An off-centre donor in a parabolic well

The confinement has ω_z = 0.1. In effective atomic units and without spin, H = ½p² + 0.005(z − 1)² − 1/r. Enclose E, the lowest level with L_z = m = 2, in the 3D continuum.

Bounds, including intermediate ones, are rounded outwards (lower ones down, upper ones up). Gaps and percentages come from the printed numbers.

Expanded, H = H₀ − 1/r with H₀ = ½p² + 0.005z² − 0.01z + 0.005. Its spectrum in the sector starts at E₀ = 0.5·0.1 = 0.05.

Dropping the harmonic terms leaves the Coulomb level n = 3, so E ≥ −1/18. Giving 0.435p² to the attraction puts its level n = 3 at −(1/18)/0.87. Then H₀ − 0.435p² starts at 0.05·√0.13 ≥ 0.01802. Together, E ≥ −0.04584. From above, the trial function r² e^(−λr) with nℓ = 3d has ⟨H⟩ = 0.5λ² − (1/3)λ + 0.005 + 0.01/λ², and λ = 0.5 gives E ≤ 0.00334.

To prove E ≥ ε, show that H − ε has no negative eigenvalue. For a share t of the kinetic energy, write H − ε = [t(p² + λ²)/2 − 1/r] + W. The bracket is diagonal in the Sturmians, which are Coulomb functions with the common exponent λ and ⟨1/r⟩ = 1. Its entries are tλn − 1, with n = radial nodes + ℓ + 1, so only the first few are negative. If W ≥ 0, then W ≥ WP(PWP)⁻¹PW for any projector P (Aronszajn), and with P on a few Sturmians that leaves a finite matrix. For one function φ, with w = ⟨s, Wφ⟩ on each Sturmian s, the determinant changes sign, so that one negative eigenvalue is lifted, if ⟨φ, Wφ⟩ + Σw²/(tλn − 1) < 0. Sturmians left out of a table have w = 0.

Take t = 0.9, λ = 0.35 and ε = −0.04. Then H₀ − 0.45p² starts at 0.05·√0.1 ≥ 0.015811. That is at least ε + tλ²/2 = 0.015125, so W ≥ 0. For the single Sturmian φ with nℓ = 3d,
  Wφ = [0.105/r − 0.01625 + 0.005z² − 0.01z]φ.
The table has each operator's element between s and φ at λ = 1. By scaling, w is their sum with the weights −0.01625/0.35 ≈ −0.046429, 0.005/0.35³ ≈ 0.11662 and −0.01/0.35² ≈ −0.081633, plus 0.105 for s = φ.
s (nℓ) | overlap | z² | z | w | tλn − 1 | w²/(tλn − 1)
3d | 3 | 6 | 0 | 0.6654 | −0.055 | −8.050
4d | −√6/2 | −3√6 | 0 | −0.8001 | 0.26 | 2.462
4f | 0 | 0 | 2√6 | −0.3999 | 0.26 | 0.6151
5d | 0 | 6√21/7 | 0 | 0.4581 | 0.575 | 0.3650
5f | 0 | 0 | −√3 | 0.1414 | 0.575 | 0.03477
5g | 0 | 30√7/7 | 0 | 1.322 | 0.575 | 3.039
6d | 0 | −3√14/14 | 0 | −0.09350 | 0.89 | 0.009823
6g | 0 | −3√70/7 | 0 | −0.4182 | 0.89 | 0.1965
The last column and ⟨φ, Wφ⟩ = 0.6654 add up to −0.66 < 0. That lifts the bracket's only negative entry, so E ≥ −0.04.

Now P takes all Sturmians with n ≤ N. The upper bound is Rayleigh–Ritz's in the same shells, with its own λ, and both are checked in interval arithmetic.
N | functions | λ | t | lower | upper | gap/binding | seconds, given λ
3 | 1 | 0.55 | 0.5 | −0.042 | 0.004 | 0.66 | 0.01
4 | 3 | 0.45 | 0.62 | −0.032 | −0.003 | 0.41 | 0.03
5 | 6 | 0.55 | 0.43 | −0.0294 | −0.0147 | 0.21 | 0.01
7 | 15 | 0.4 | 0.65 | −0.0236 | −0.0186 | 0.071 | 0.02
9 | 28 | 0.6 | 0.34 | −0.0212 | −0.01967 | 0.022 | 0.02
12 | 55 | 0.6 | 0.33 | −0.02027 | −0.020003 | 0.0038 | 0.04
16 | 105 | 0.8 | 0.2 | −0.020076 | −0.0200551 | 3.0e-4 | 0.06
22 | 210 | 1 | 0.13 | −0.02005937 | −0.020058745 | 8.9e-6 | 0.1
30 | 406 | 1 | 0.13 | −0.0200588411 | −0.0200588355 | 8.0e-8 | 0.5
λ and t are only roughly tuned in each row, so a row can do worse than an earlier bound. The binding energy obeys 0.0700588355 ≤ E₀ − E ≤ 0.0700588411, and relative gaps use its lower end. The earlier lower bounds fall short of the best upper one by 51% (free atom), 37% (shared kinetic energy) and 28% (one-function projection). For a host like ZnSe (mass 0.16, permittivity 9) the energy unit is 53.8 meV, so this level lies about 3.77 meV below E₀.

Perturbation theory from −1/18 adds 0.095 at first order, and −0.1940 (ℓ = 2), −0.06885 (ℓ = 3) and −729/1750 (ℓ = 4) at second order. Its total, −0.640, is below the best lower bound by 885% of the binding energy.

Keeping only the lowest angular momenta, at N = 16 and the same λ, with t searched afresh:
max ℓ | its weight in ψ at N = 30 (uncertified) | lower | upper
2 | 0.8683 | −0.062 | 0.001
3 | 0.0265 | −0.048 | −0.004
4 | 0.0817 | −0.034 | −0.0151
5 | 0.0072 | −0.0282 | −0.0167
6 | 0.0117 | −0.0245 | −0.0187

The best Ritz function's moments (uncertified), with the first trial's in brackets, are ⟨1/r⟩ ≈ 0.130 (0.167), ⟨x² + y²⟩ ≈ 85.7 (48.0), ⟨z²⟩ ≈ 5.22 (8.00) and ⟨z⟩ ≈ 0.821 (0).

Other levels, bounded the same way:
sector | level | lower | upper | level − E ≥ | ≤
m = 0 | 1 | −0.490351 | −0.490346 | −0.470293 | −0.470287
m = 1 | 1 | −0.101515 | −0.101514 | −0.081457 | −0.081455

The sector's lowest level of H + gz is concave in g, and its slope is the mean ⟨z⟩. So the chords between lower bounds at ±g and E ≤ −0.0200588355 enclose that mean.
g | lower at g | lower at −g | mean ≥ | ≤
0.003 | −0.0179695875 | −0.0228979343 | 0.69 | 0.95
0.0003 | −0.0198163297 | −0.0203088488 | 0.808 | 0.834
0.00003 | −0.0200342528 | −0.0200835044 | 0.8194 | 0.8223